Pairing of 58 active spin-½ atoms in shells of a 2:1 prolate trap: quasi-spin bounds

Above two frozen levels, the model keeps six levels at ε = 0, 1, 2, 3, 4, 5 (in model units), with room for Ω = 3, 3, 6, 6, 10, 10 time-reversed pairs. All 58 spin-½ atoms are paired (seniority 0). With p_j pairs in level j, and S₊ = Σ S_j₊ creating a pair in any state,
H = 2 p₂ + 4 p₃ + 6 p₄ + 8 p₅ + 10 p₆ − G S₊S₋, G = 0.06.
Bound the lowest energy E in this sector.

Bounds are rounded outwards (lower ones down, upper ones up), and the terms that go into them to the safe side. Gaps come from the printed numbers, unless stated otherwise.

The levels are quasi-spins 3/2, 3/2, 3, 3, 5, 5, with S_j₊S_j₋ = p_j(Ω_j − p_j + 1). The Fermi sea p = (3, 3, 6, 6, 10, 1) gives E ≤ 156 − 0.06·(3·1 + 3·1 + 6·1 + 6·1 + 10·1 + 1·10) = 153.72. The total quasi-spin is ≤ 19, so its Casimir gives S₊S₋ ≤ 29·10 = 290 and E ≥ 156 − 0.06·290 = 138.6. The state φ that attains 290 fills each level to 29/38, and has energy (29/38)·246 − 17.4 ≤ 170.337.

Schur complement. The state φ draws 29 of 38 places without replacement, so its energy variance is (29·9/37)·[1964/38 − (246/38)²] ≤ 68.9578. Orthogonal to φ the quasi-spin is ≤ 18, so S₊S₋ ≤ 28·9 and H ≥ 156 − 0.06·252 = 140.88. With φ's energy rounded down, the lower root of (170.3368 − E)(140.88 − E) = 68.9578 gives E ≥ 138.700.

Two-level pieces. Write H as a sum of five pieces, each with one step of the spectrum and a share of G, so that E is at least the sum of their minima. With q pairs above level k, a piece is tridiagonal in q, for two quasi-spins that Perron–Frobenius makes maximal.
k | piece | quasi-spins | q | lowest ≥
1 | 2 q − 0.00006 S₊S₋ | 3/2, 35/2 | 26 to 29 | 51.9842
2 | 2 q − 0.00006 S₊S₋ | 3, 16 | 23 to 29 | 45.9858
3 | 2 q − 0.00006 S₊S₋ | 6, 13 | 17 to 26 | 33.9890
4 | 2 q − 0.01842 S₊S₋ | 9, 10 | 11 to 20 | 19.2722
5 | 2 q − 0.0414 S₊S₋ | 14, 5 | 1 to 10 | −1.1337
Piece 1 has diagonal (51.98422, 53.98518, 55.98638, 57.98782) and off-diagonal −0.00006·(27, √896, √609). Shifted by −51.9842, its pivots are 2.00×10⁻⁵, 1.87, 4.00, 6.0 > 0.
Piece 2 has diagonal (45.98584, 47.98644, 49.98728, 51.98836, 53.98968, 55.99124, 57.99304) and off-diagonal −0.00006·(36, √2000, √2184, √1944, √1400, √696). Shifted by −45.9858, its pivots are 4.00×10⁻⁵, 1.88, 4.00, 6.00, 8.00, 10.0, 12 > 0.
Summing all five, E ≥ 150.097.

Barta. No off-diagonal element of H is positive, so E is at least the least local energy Hψ/ψ of any ψ > 0. With the amplitude Π x_j^p_j on each placement of the 29 pairs, Hψ/ψ = Σ 2ε_j p_j − G[29 + (Σ p_j/x_j)(Σ (Ω_j − p_j) x_j)]. For x = 1, 0.812, 0.623, 0.452, 0.266, 0.0855, the five lowest of the 1,462 fillings p and the highest are
(0, 0, 3, 6, 10, 10): 228 − 0.06·(29 + 172.6428·7.305) ≥ 150.590
(3, 3, 3, 0, 10, 10): 198 − 0.06·(29 + 166.0631·4.581) ≥ 150.615
(3, 3, 6, 6, 10, 1): 156 − 0.06·(29 + 78.8897·0.7695) ≥ 150.617
(3, 0, 6, 0, 10, 10): 204 − 0.06·(29 + 167.1839·5.148) ≥ 150.620
(0, 0, 4, 5, 10, 10): 226 − 0.06·(29 + 172.0356·7.134) ≥ 150.621
(0, 2, 6, 6, 10, 5): 194 − 0.06·(29 + 121.4418·4.2395) ≥ 161.368
So E ≥ 150.590.

Cauchy–Schwarz. Here the hole ordering S₊S₋ = S₋S₊ + 20 does better. With weights w = 0.019, 0.024, 0.066, 0.103, 0.324, 0.464 of sum 1, S₋S₊ ≤ Σ S_j₋S_j₊/w_j, so H ≥ Σ f_j(p_j) − 1.2 with convex f_j:
f₁ = −(0.06/0.019)(p + 1)(3 − p), increments −3.158, 3.158, 9.474
f₂ = 2 p − (0.06/0.024)(p + 1)(3 − p), increments −0.500, 4.500, 9.500
f₃ = 4 p − (0.06/0.066)(p + 1)(6 − p), increments 0.364, 2.182, 4.000, 5.818, 7.636, 9.455
f₄ = 6 p − (0.06/0.103)(p + 1)(6 − p), increments 3.670, 4.835, 6.000, 7.165, 8.330, 9.495
f₅ = 8 p − (0.06/0.324)(p + 1)(10 − p), increments 6.519, 6.889, 7.259, 7.630, …, 9.852
f₆ = 10 p − (0.06/0.464)(p + 1)(10 − p), increments 8.966, 9.224, 9.483, 9.741, …, 11.293
The 29 smallest increments end at 9.495 (next: 9.500) and give p = (3, 2, 6, 6, 9, 3), so E ≥ 0 − 3.5 + 24 + 36 + 70.1481 + 26.3793 − 1.2 ≥ 151.827.

The projected BCS state (S₁₊ + 0.79 S₂₊ + 0.59 S₃₊ + 0.38 S₄₊ + 0.18 S₅₊ + 0.039 S₆₊)²⁹|0⟩/29! has a squared norm of about 4.55×10⁻²⁵, the t²⁹ coefficient of (1 + t)³ (1 + 0.6241 t)³ (1 + 0.3481 t)⁶ (1 + 0.1444 t)⁶ (1 + 0.0324 t)¹⁰ (1 + 0.001521 t)¹⁰. It has ⟨p⟩ ≈ 2.99, 2.98, 5.93, 5.84, 8.90, 2.35 and, from unrounded values, Σ 2ε_j⟨p_j⟩ ≤ 159.48306 and ⟨S₊S₋⟩ ≥ 120.78845, so E ≤ 159.48306 − 0.06·120.78845 ≤ 152.2358. Barta's least and greatest local energies Hψ/ψ for a converged ψ > 0 (1,462 components, 30 ms) give 152.2066 ≤ E ≤ 152.2067, with ⟨p⟩ ≈ 2.99, 2.98, 5.93, 5.84, 8.93, 2.33. That upper bound is a gain of 1.5133 on the sea, of which this projected state misses 1.9%.

The column G = 0.06 gives the gap from each lower bound above to 152.2067, as a share of that gain. The other two use their own gains, and retuned, unrounded bounds.
method | G = 0.015 | G = 0.06 | G = 0.24 | time
Casimir | 9481% | 899% | 71% | <1 ms
Schur | 13294% | 893% | 53% | <1 ms
two-level pieces | 96% | 139% | 8.9% | 0.1 s
Barta | 345% | 107% | 3.6% | 70 ms
Cauchy–Schwarz | 0.17% | 25% | 18% | 0.1 s